3-state Potts model on the fcc lattice, with J₁, J₂, J₄ and J₅

The infinite fcc lattice consists of the integer points (x, y, z) with x + y + z even, with metric R² = x² + y² + z². Each site has one of 3 colours s, and H = Σ J δ(sᵢ, sⱼ), counting each pair once, with couplings labelled by symmetry class.

class | R² | example | pairs per site
1 | 2 | (0,0,0) to (1,1,0) | 6
2 | 4 | (0,0,0) to (2,0,0) | 3
4 | 8 | (0,0,0) to (2,2,0) | 6
5 | 10 | (0,0,0) to (3,1,0) | 12

Bound the ground-state energy per site, E₀, for (J₁, J₂, J₄, J₅) = (4, −3, 1, 1), (−20, 11, 4, 1), (3, −2, −1, 1), (4, 4, 1, 4), (12, 7, 2, −3) and (8, 4, 3, −5).

With spatial averages P = ⟨δ(sᵢ, sⱼ)⟩, the energy per site is E = 6J₁P₁ + 3J₂P₂ + 6J₄P₄ + 12J₅P₅. An inequality that holds in every state of a small cluster can be averaged over all the cluster's symmetry images. That makes it a linear constraint on these moments in any configuration, periodic or not. Below, a, b, c, … are the values on a cluster's sites, in order, and brackets give the classes of their pairs. Each step adds a constraint that the last optimum violates, and minimizes E again. The steps were picked from a wider search, with the final certificate known.

For (4, −3, 1, 1), E = 24P₁ − 9P₂ + 6P₄ + 12P₅. Term by term, E ≥ −9 at the moments (P₁, P₂, P₄, P₅) = (0, 1, 0, 0).
On the right triangle a (0,0,0), b (2,0,0), c (0,2,0) [ab, ac in class 2; bc in 4], weights −1, 1, 1 give ⟨Σ N²⟩ = 3 − 4P₂ + 2P₄ ≥ 1, or L₁ = 1 − 2P₂ + P₄ ≥ 0. Here N is the total weight of the sites of one colour, and 3 integers with a given sum have the least Σ N² when as equal as possible. It was −1 at the last optimum; now linear programming gives E ≥ −9/2 at (0, 1/2, 0, 0).
On the regular tetrahedron a (0,0,0), b (1,1,0), c (1,0,1), d (0,1,1) [all pairs in class 1], unit weights give ⟨Σ N²⟩ = 4 + 12P₁ ≥ 4+1+1, or L₂ = −1 + 6P₁ ≥ 0. It was −1; now E ≥ −1/2 at (1/6, 1/2, 0, 0).
On the tetrahedron a (0,0,0), b (3,1,0), c (3,0,1), d (0,1,1) [ad, bc in 1; ab, ac, bd, cd in 5], unit weights give ⟨Σ N²⟩ = 4 + 4P₁ + 8P₅ ≥ 4+1+1, or L₃ = −1 + 2P₁ + 4P₅ ≥ 0. It was −2/3; now E ≥ 3/2 at (1/6, 1/2, 0, 1/6).
On the tetrahedron a (0,0,0), b (2,0,0), c (0,2,0), d (0,0,2) [ab, ac, ad in 2; bc, bd, cd in 4], weights −1, 1, 1, 1 give ⟨Σ N²⟩ = 4 − 6P₂ + 6P₄ ≥ 1+1, or L₄ = 1 − 3P₂ + 3P₄ ≥ 0. It was −1/2; now E ≥ 2 at (1/6, 2/3, 1/3, 1/6).
The certificate is E − 2 = 3L₁ + 3L₂ + 3L₃ + L₄, in which no term is negative. From above, a search of periodic cells suggests colour 1 where 2x + z ≡ 0 mod 4; colour 2 for 3; otherwise colour 3 (4-site cell). Per cell 4 of 24, 8 of 12, 8 of 24 and 8 of 48 pairs are alike, which matches the optimum, so E₀ = 2.
Relative to the ordering energy (a uniformly random configuration’s energy minus this one’s), 11 − 2 = 9, the gap went 122%, 72%, 28%, 5.6%, 0, and dropping one constraint reopens it to 11% (L₁), 33% (L₂), 22% (L₃) or 5.6% (L₄). For general couplings the multipliers are −3J₂ − 6J₄ on L₁, J₁ − J₅ on L₂, 3J₅ on L₃ and J₂ + 4J₄ on L₄. Varying J₄ alone, the proof holds for 3/4 ≤ J₄ ≤ 3/2. Below 3/4 the structure is beaten by colour 1 at (0,0,0); colour 2 at (1,1,0); otherwise colour 3, with periods (2,0,0), (0,2,0), (0,0,2) (4-site cell), with moments (1/6, 1, 1, 1/6). Above 3/2 it is beaten by colour 1 where 2y − z ≡ 0, 4 mod 8; colour 2 for 1, 2, 5; otherwise colour 3 (8-site cell), with moments (1/6, 7/12, 1/4, 1/6).

For (−20, 11, 4, 1), E = −120P₁ + 33P₂ + 24P₄ + 12P₅. With L₁ to L₄, E ≥ −120 at (1, 0, 0, 0).
On (0,0,0), (2,0,0), (1,1,0) [ac, bc in 1; ab in 2], weights 1, 1, −1 give ⟨Σ N²⟩ = 3 − 4P₁ + 2P₂ ≥ 1, or L₅ = 1 − 2P₁ + P₂ ≥ 0. It was −1; now E ≥ −70 at (5/6, 2/3, 1/3, 0).
On (0,0,0), (1,1,0), (2,2,0) [ab, bc in 1; ac in 4], weights 1, −1, 1 give ⟨Σ N²⟩ = 3 − 4P₁ + 2P₄ ≥ 1, or L₆ = 1 − 2P₁ + P₄ ≥ 0. It was −1/3; now E ≥ −63 at (1, 1, 1, 0).
On (−2,0,0), (0,0,0), (1,1,0) [bc in 1; ab in 2; ac in 5], weights 1, −1, 1 give ⟨Σ N²⟩ = 3 − 2P₁ − 2P₂ + 2P₅ ≥ 1, or L₇ = 1 − P₁ − P₂ + P₅ ≥ 0. It was −1; now E ≥ −61 at (2/3, 1/3, 1/3, 0).
On a (0,0,0), b (1,1,0), c (3,1,0), d (0,2,0) [ab, bd in 1; ad, bc in 2; ac, cd in 5], weights 1, −1, 1, 1 give ⟨Σ N²⟩ = 4 − 4P₁ + 4P₅ ≥ 1+1, or L₈ = 1 − 2P₁ + 2P₅ ≥ 0. It was −1/3; now E ≥ −60 at (1/2, 0, 0, 0).
On a (0,0,0), b (2,0,0), c (1,1,0), d (0,2,0) [ac, bc, cd in 1; ab, ad in 2; bd in 4], weights 1, 1, −1, 1 give ⟨Σ N²⟩ = 4 − 6P₁ + 4P₂ + 2P₄ ≥ 1+1, or L₉ = 1 − 3P₁ + 2P₂ + P₄ ≥ 0. It was −1/2; now E ≥ −59 at (2/3, 1/3, 1/3, 1/6).
On the centred square a (0,0,0), b (2,0,0), c (1,1,0), d (0,2,0), e (2,2,0) [ac, bc, cd, ce in 1; ab, ad, be, de in 2; ae, bd in 4], weights 1, 1, −2, 1, 1 give ⟨Σ N²⟩ = 8 − 16P₁ + 8P₂ + 4P₄ ≥ 1+1, or L₁₀ = 3 − 8P₁ + 4P₂ + 2P₄ ≥ 0. It was −1/3; now E ≥ −117/2 at (3/4, 1/2, 1/2, 1/4).
The certificate is E + 117/2 = 15L₅ + 9L₆ + 12L₇ + (15/2)L₁₀. Take colour 1 where x + y − z ≡ 0, 2 mod 8; otherwise colour 2 (4-site cell). Per cell 18 of 24, 6 of 12, 12 of 24 and 12 of 48 pairs are alike, which matches the optimum, so E₀ = −117/2.
Relative to the ordering energy, −17 + 117/2 = 83/2, the gap went 148%, 28%, 11%, 6.0%, 3.6%, 1.2%, 0, and dropping one constraint reopens it to 9.0% (L₅), 5.4% (L₆) or 1.2% (L₁₀). Dropping just L₇ costs nothing. The simpler choice of colour 1 everywhere has moments (1, 1, 1, 1), so the certificate's nonzero term is L₁₀ = 1, and it lies (15/2)·1 = 15/2 above the lower bound.

For (3, −2, −1, 1), E = 18P₁ − 6P₂ − 6P₄ + 12P₅. With L₁ to L₁₀, E ≥ −7 at (1/6, 1, 1, 1/6).
The certificate is E + 7 = 2L₂ + 3L₃ + 6(1 − P₂) + 6(1 − P₄). Take colour 1 at (0,0,0); colour 2 at (1,1,0); otherwise colour 3, with periods (2,0,0), (0,2,0), (0,0,2) (4-site cell). Per cell 4 of 24, 12 of 12, 24 of 24 and 8 of 48 pairs are alike, which matches the optimum, so E₀ = −7.
Relative to the ordering energy, 6 + 7 = 13, dropping one constraint reopens the gap to 15% (L₂) or 7.7% (L₃). As P₅ = 1/6 − (1/12)L₂ + (1/4)L₃, any configuration within ε of E₀ has 1/6 − (1/24)ε ≤ P₅ ≤ 1/6 + (1/12)ε.

For (4, 4, 1, 4), E = 24P₁ + 12P₂ + 6P₄ + 48P₅. With L₁ to L₁₀, E ≥ 12 at (1/6, 0, 0, 1/6).
On a (0,0,0), b (2,0,0), c (−1,1,0), d (1,3,0) [ac in 1; ab in 2; cd in 4; ad, bc, bd in 5], unit weights give ⟨Σ N²⟩ = 4 + 2P₁ + 2P₂ + 2P₄ + 6P₅ ≥ 4+1+1, or L₁₁ = −1 + P₁ + P₂ + P₄ + 3P₅ ≥ 0. It was −1/3; now E ≥ 14 at (1/6, 0, 1/3, 1/6).
On the sites of L₈, unit weights give ⟨Σ N²⟩ = 4 + 4P₁ + 4P₂ + 4P₅ ≥ 4+1+1, or L₁₂ = −1 + 2P₁ + 2P₂ + 2P₅ ≥ 0. It was −1/3; now E ≥ 15 at (1/6, 1/6, 1/6, 1/6).
The certificate is E − 15 = 6L₃ + 6L₁₁ + 3L₁₂. Take colour 1 where x + y − z ≡ 0 mod 3; colour 2 for 2; otherwise colour 3 (3-site cell). Per cell 9 of 18, 0 of 9, 9 of 18 and 0 of 36 pairs are alike, and the moments are (1/2, 0, 1/2, 0), so E₀ = 15.
Relative to the ordering energy, 30 − 15 = 15, the gap went 20%, 6.7%, 0, and dropping one constraint reopens it to 27% (L₃), 15% (L₁₁) or 6.7% (L₁₂). The simpler choice of colour 1 everywhere has moments (1, 1, 1, 1), so the certificate's nonzero terms are L₃ = 5, L₁₁ = 5 and L₁₂ = 5, and it lies 6·5 + 6·5 + 3·5 = 75 above the lower bound.

For (12, 7, 2, −3), E = 72P₁ + 21P₂ + 12P₄ − 36P₅. With L₁ to L₁₂, E ≥ −24 at (1/6, 0, 0, 1).
On (0,0,0), (3,1,0), (0,2,0) [ac in 2; ab, bc in 5], weights 1, −1, 1 give ⟨Σ N²⟩ = 3 + 2P₂ − 4P₅ ≥ 1, or L₁₃ = 1 + P₂ − 2P₅ ≥ 0. It was −1; now E ≥ −6 at (1/6, 0, 0, 1/2).
On a (1,0,−1), b (0,1,−1), c (0,0,0), d (2,0,0), e (3,1,0), f (0,2,0), g (1,3,0), k (1,0,1), l (0,1,1) [ab, ac, ad, bc, bf, ck, cl, de, dk, fg, fl, kl in 1; ak, bl, cd, cf in 2; ae, af, al, bd, bg, bk, dl, ek, fk, gl in a further class 3, with R² = 6; df, eg in 4; ag, be, ce, cg, dg, ef, el, gk in 5], weights 2, 2, 2, 1, −2, 1, −2, 2, 2 give ⟨Σ N²⟩ = 30 + 56P₁ + 24P₂ + 10P₄ − 56P₅ ≥ 9+9+4, or L₁₄ = 4 + 28P₁ + 12P₂ + 5P₄ − 28P₅ ≥ 0. It was −16/3; now E ≥ 19/20 at (1/6, 1/60, 0, 19/60).
On a (1,1,−2), b (0,0,0), c (2,0,0), d (1,1,0), e (0,2,0), f (2,2,0), g (1,0,1), k (0,1,1), l (2,1,1), m (1,2,1) [bd, bg, bk, cd, cg, cl, de, df, dg, dk, dl, dm, ek, em, fl, fm, gk, gl, km, lm in 1; ad, bc, be, cf, ef, gm, kl in 2; ab, ac, ae, af, bl, bm, ck, cm, eg, el, fg, fk in 3; bf, ce in 4; ag, ak, al, am in 5], weights −2, 1, 1, 1, 1, 1, 1, 1, 1, 1 give ⟨Σ N²⟩ = 13 + 40P₁ + 8P₂ + 4P₄ − 16P₅ ≥ 9+4+4, or L₁₅ = −1 + 10P₁ + 2P₂ + P₄ − 4P₅ ≥ 0. It was −17/30; now E ≥ 30/7 at (11/42, 0, 0, 17/42).
On a (1,0,−1), b (1,2,−1), c (0,0,0), d (2,0,0), e (−1,1,0), f (1,1,0), g (0,2,0), k (2,2,0), l (1,0,1), m (1,2,1), o (1,1,2) [ac, ad, af, bf, bg, bk, ce, cf, cl, df, dl, eg, fg, fk, fl, fm, gm, km, lo, mo in 1; ab, al, bm, cd, cg, dk, ef, fo, gk, lm in 2; ae, ag, ak, bc, bd, be, cm, co, dm, do, el, em, gl, go, kl, ko in 3; am, bl, ck, dg, eo in 4; ao, bo, de, ek in 5], weights 1, 1, 1, 1, −1, 1, 1, 1, 1, 1, −1 give ⟨Σ N²⟩ = 11 + 24P₁ + 12P₂ + 10P₄ − 8P₅ ≥ 9+4+4, or L₁₆ = −3 + 12P₁ + 6P₂ + 5P₄ − 4P₅ ≥ 0. It was −31/21; now E ≥ 471/82 at (10/41, 0, 31/82, 149/328).
The certificate is E − 471/82 = (39/82)L₁₄ + (192/41)L₁₅ + (81/82)L₁₆. Take colour 1 where 3x − 2y − z ≡ 0, 3, 6, 10, 13 mod 17; colour 2 for 1, 2, 8, 9, 11, 16; otherwise colour 3 (17-site cell). Per cell 23 of 102, 9 of 51, 31 of 102 and 86 of 204 pairs are alike, and the moments are (23/102, 3/17, 31/102, 43/102), so 471/82 ≤ E₀ ≤ 143/17. The gap, (39/82)·(73/34) + (192/41)·(23/102) + (81/82)·(61/102) = 3719/1394, comes from L₁₄ = 73/34, L₁₅ = 23/102 and L₁₆ = 61/102. The search did not close it.
Relative to the ordering energy, 23 − 143/17 = 248/17, the gap went 222%, 99%, 51%, 28%, 18%, and dropping one constraint widens it to 26% (L₁₄), 32% (L₁₅) or 28% (L₁₆). The simpler choice of colour 1 where 3x + 2y − z ≡ 0, 3, 7, 10 mod 14; colour 2 for 1, 4, 6, 9, 12; otherwise colour 3 (14-site cell) has moments (3/14, 5/21, 5/21, 17/42), so the certificate's nonzero terms are L₁₄ = 19/7, L₁₅ = 5/21 and L₁₆ = 4/7, and it lies (39/82)·(19/7) + (192/41)·(5/21) + (81/82)·(4/7) = 1705/574 above the lower bound.

For (8, 4, 3, −5), E = 48P₁ + 12P₂ + 18P₄ − 60P₅. With L₁ to L₁₆, E ≥ −136/7 at (29/84, 2/3, 1/3, 5/6).
On (0,0,0), (3,1,0), (1,3,0) [bc in 4; ab, ac in 5], weights −1, 1, 1 give ⟨Σ N²⟩ = 3 + 2P₄ − 4P₅ ≥ 1, or L₁₇ = 1 + P₄ − 2P₅ ≥ 0. It was −1/3; now E ≥ −18 at (1/4, 1, 1, 1).
On the tetrahedron a (0,0,0), b (2,0,0), c (1,3,0), d (1,0,1) [ad, bd in 1; ab in 2; ac, bc, cd in 5], weights 1, 1, −1, 1 give ⟨Σ N²⟩ = 4 + 4P₁ + 2P₂ − 6P₅ ≥ 1+1, or L₁₈ = 1 + 2P₁ + P₂ − 3P₅ ≥ 0. It was −1/2; now E ≥ −84/5 at (1/5, 7/10, 2/5, 7/10).
On the tetrahedron a (−2,0,0), b (0,0,0), c (1,1,0), d (1,0,1) [bc, bd, cd in 1; ab in 2; ac, ad in 5], weights −1, 1, 1, 1 give ⟨Σ N²⟩ = 4 + 6P₁ − 2P₂ − 4P₅ ≥ 1+1, or L₁₉ = 1 + 3P₁ − P₂ − 2P₅ ≥ 0. It was −1/2; now E ≥ −193/12 at (11/48, 67/144, 2/9, 11/18).
On a (1,0,−3), b (1,0,−1), c (1,−3,0), d (1,−1,0), e (−2,0,0), f (0,0,0), g (2,0,0), k (4,0,0), l (1,1,0), m (1,3,0), o (1,0,1), p (1,0,3), with [ab] for δ(a, b), add these lines, whose means follow the arrows:
  5([bd] + [bf] + [bg] + [bl] + [df] + [dg] + [do] + [fl] + [fo] + [gl] + [go] + [lo]) → 60P₁
  5([bo] + [dl] + [fg]) − 2([ab] + [cd] + [ef] + [gk] + [lm] + [op]) → 3P₂
  −2([ad] + [af] + [ag] + [al] + [bc] + [be] + [bk] + [bm] + [cf] + [cg] + [co] + [de] + [dk] + [dp] + [el] + [eo] + [fm] + [fp] + [gm] + [gp] + [kl] + [ko] + [lp] + [mo]) → −48P₅
Over 3¹² states the least sum is −10, so L₂₀ = 10 + 60P₁ + 3P₂ − 48P₅ ≥ 0. It was −67/16; now E ≥ −4366/285 at (139/570, 268/855, 56/855, 911/1710).
On the regular tetrahedron a (0,0,0), b (2,2,0), c (2,0,2), d (0,2,2) [all pairs in class 4], unit weights give ⟨Σ N²⟩ = 4 + 12P₄ ≥ 4+1+1, or L₂₁ = −1 + 6P₄ ≥ 0. It was −173/285; now E ≥ −784/53 at (121/424, 31/106, 1/6, 7/12).
The certificate is E + 784/53 = (48/53)L₁₄ + (438/53)L₁₇ + (20/53)L₂₀ + (46/53)L₂₁. Take colour 1 where z ≡ 0 mod 3; colour 2 for 1; otherwise colour 3 (3-site cell). Per cell 6 of 18, 6 of 9, 6 of 18 and 24 of 36 pairs are alike, and the moments are (1/3, 2/3, 1/3, 2/3), so −784/53 ≤ E₀ ≤ −10. The gap, (48/53)·(13/3) + (46/53)·1 = 254/53, comes from L₁₄ = 13/3 and L₂₁ = 1. The search did not close it.
Relative to the ordering energy, 6 + 10 = 16, the gap went 59%, 50%, 43%, 38%, 33%, 30%, and dropping one constraint widens it to 38% (L₁₄), 40% (L₁₇), 38% (L₂₀) or 33% (L₂₁). The simpler choice of colour 1 everywhere has moments (1, 1, 1, 1), so the certificate's nonzero terms are L₁₄ = 21, L₂₀ = 25 and L₂₁ = 5, and it lies (48/53)·21 + (20/53)·25 + (46/53)·5 = 1738/53 above the lower bound.

The searches whose results were kept took 4 s.